A four-state model of the π population of C4 in CH₂CHCHCHO, bounded by hand

C₄H₅O is the planar all-trans zigzag CH₂–CH–CH–CH–O, numbered 1 to 5 in that order. Its chain bonds lie in the yz plane at ±30° to +y, with the even atoms towards +z, and all its angles are 120°. It has C1–C2 = 1.38, C2–C3 = 1.41, C3–C4 = 1.45, C4–O5 = 1.23 and C–H = 1.09 Å. Take the Coulomb Hamiltonian Ĥ of 5 π electrons (32 more are frozen) in 5 orbitals: π₁² π₂² π₃¹ of Hartree–Fock (ROHF) in cc-pVDZ, and the 2 virtual π combinations closest to the STO-3G space. A is the π population of C4, the number of electrons in its atomic orbital. Atomic orbitals are the valence STO-3G functions, projected on the active orbitals and Löwdin-orthogonalized.

Keep only the ROHF determinant Φ and the normalized parts π₂ → π₄ of ĤΦ, π₁ → π₄ of AΦ and π₂ → π₅ of ĤΦ. In that order, rounding defines a finite model. With rows separated by semicolons, the energy above Φ's, in 0.01 Eh, is
H = [0, 5, 0, 5; 5, 48, −1, −8; 0, −1, 57, 0; 5, −8, 0, 60],
and A = 0.7739 + 0.01B, with
B = [0, 0, 49, 0; 0, 32, 0, −29; 49, 0, −1, 0; 0, −29, 0, 24].
Enclose ⟨B⟩ in the lowest eigenvector ψ of H, whose eigenvalue is E₀. Bounds are rounded outwards.

The bounds on s² and 2sΔ, and the second proof's energy U, are rounded up before they are used. Widths and the percentage come from the printed numbers.

Without its first row and column, H has Gershgorin discs that start at 48 − 1 − 8 = 39, 57 − 1 = 56 and 60 − 8 = 52. By interlacing, its second eigenvalue is at least β = 39. The discs of B give −50 ≤ B ≤ 61. A trial vector with mean energy U and variance σ² is within an angle of ψ whose sine s obeys s² ≤ σ²/(σ² + (β − U)²). If B has mean b and variance Δ² in it, splitting ψ along and across it gives b − 2sΔ − s²(b + 50) ≤ ⟨B⟩ ≤ b + 2sΔ + s²(61 − b).

Φ itself has U = b = 0, σ² = 5² + 5² = 50 and Δ² = 49² = 2401. So s² ≤ 50/(50 + 39²) ≈ 0.0319, 2sΔ ≤ 17.6, and ⟨B⟩ lies in [−20, 20].

First-order perturbation theory gives (1, −5/48, 0/57, −5/60), and 20 times that rounds to v = (20, −2, 0, −2). Then v·v = 408, Hv = (−20, 20, 2, −4) and Bv = (0, −6, 980, 10), so U = −432/408 ≈ −1.058824, σ² = 820/408 − U² ≈ 0.88870, b = −8/408 ≈ −0.020 and Δ² = 960536/408 − b² ≈ 2354. So s² ≤ 0.88870/(0.88870 + 40.059²) ≈ 0.000554, 2sΔ ≤ 2.29, and ⟨B⟩ lies in [−2.4, 2.4].

Correcting each entry but the first by its residual over H_ii − U gives (20, −2 − 17.9/49.1, −2/58.1, −2 + 6.1/61.1), and 5 times that rounds to v = (100, −12, 0, −9). Then v·v = 10225, Hv = (−105, −4, 12, 56) and Bv = (0, −123, 4900, 132), so U = −10956/10225 ≈ −1.071491, σ² = 14321/10225 − U² ≈ 0.25249, b = 288/10225 ≈ 0.028 and Δ² = 24042553/10225 − b² ≈ 2351. So s² ≤ 0.25249/(0.25249 + 40.071²) ≈ 0.000158, 2sΔ ≤ 1.22, and ⟨B⟩ lies in [−1.2, 1.3].

A second proof needs no gap. If H + λB − L is positive, its mean in ψ gives λ⟨B⟩ ≥ L − E₀ ≥ L − U, with U = −1.0714 from the last v. Each L is just under the lowest eigenvalue of H + λB, found numerically, at the best of 12 round λ of each sign. For λ = 0.01 and L = −1.0814 that matrix is [1.0814, 5, 0.49, 5; 5, 49.4014, −1, −8.29; 0.49, −1, 58.0714, 0; 5, −8.29, 0, 61.3214]. Eliminating from the last row up, exactly but shown rounded, leaves [0.67371, 5.67595, 0.49; 5.67595, 48.28068, −1; 0.49, −1, 58.0714], then [0.66958, 5.68438; 5.68438, 48.26346], and finally 0.66958 − 5.68438²/48.26346 ≈ 8×10⁻⁵. All pivots are positive, so ⟨B⟩ ≥ (−1.0814 + 1.0714)/0.01 = −1.

For λ = −0.01 and L = −1.0776 that matrix is [1.0776, 5, −0.49, 5; 5, 48.7576, −1, −7.71; −0.49, −1, 58.0876, 0; 5, −7.71, 0, 60.8376]. Eliminating from the last row up, exactly but shown rounded, leaves [0.66667, 5.63365, −0.49; 5.63365, 47.78051, −1; −0.49, −1, 58.0876], then [0.66254, 5.62522; 5.62522, 47.76329], and finally 0.66254 − 5.62522²/47.76329 ≈ 4×10⁻⁵. All pivots are positive, so ⟨B⟩ ≤ (−1.0776 + 1.0714)/(−0.01) = 0.62.

The second proof's interval is 1.5 times narrower than the first proof's best. Together they put ⟨B⟩ in [−1, 0.62], and this model's ⟨A⟩ in [0.7639, 0.7801]. Diagonalization (uncertified) gives E₀ = −1.0754, a second eigenvalue of 44.9 against β = 39, and ⟨B⟩ = −0.188, of whose size the width is 862%. With all ²A″ states of these orbitals, ⟨A⟩ would be 0.835; the bounds cover neither the truncation nor the rounding.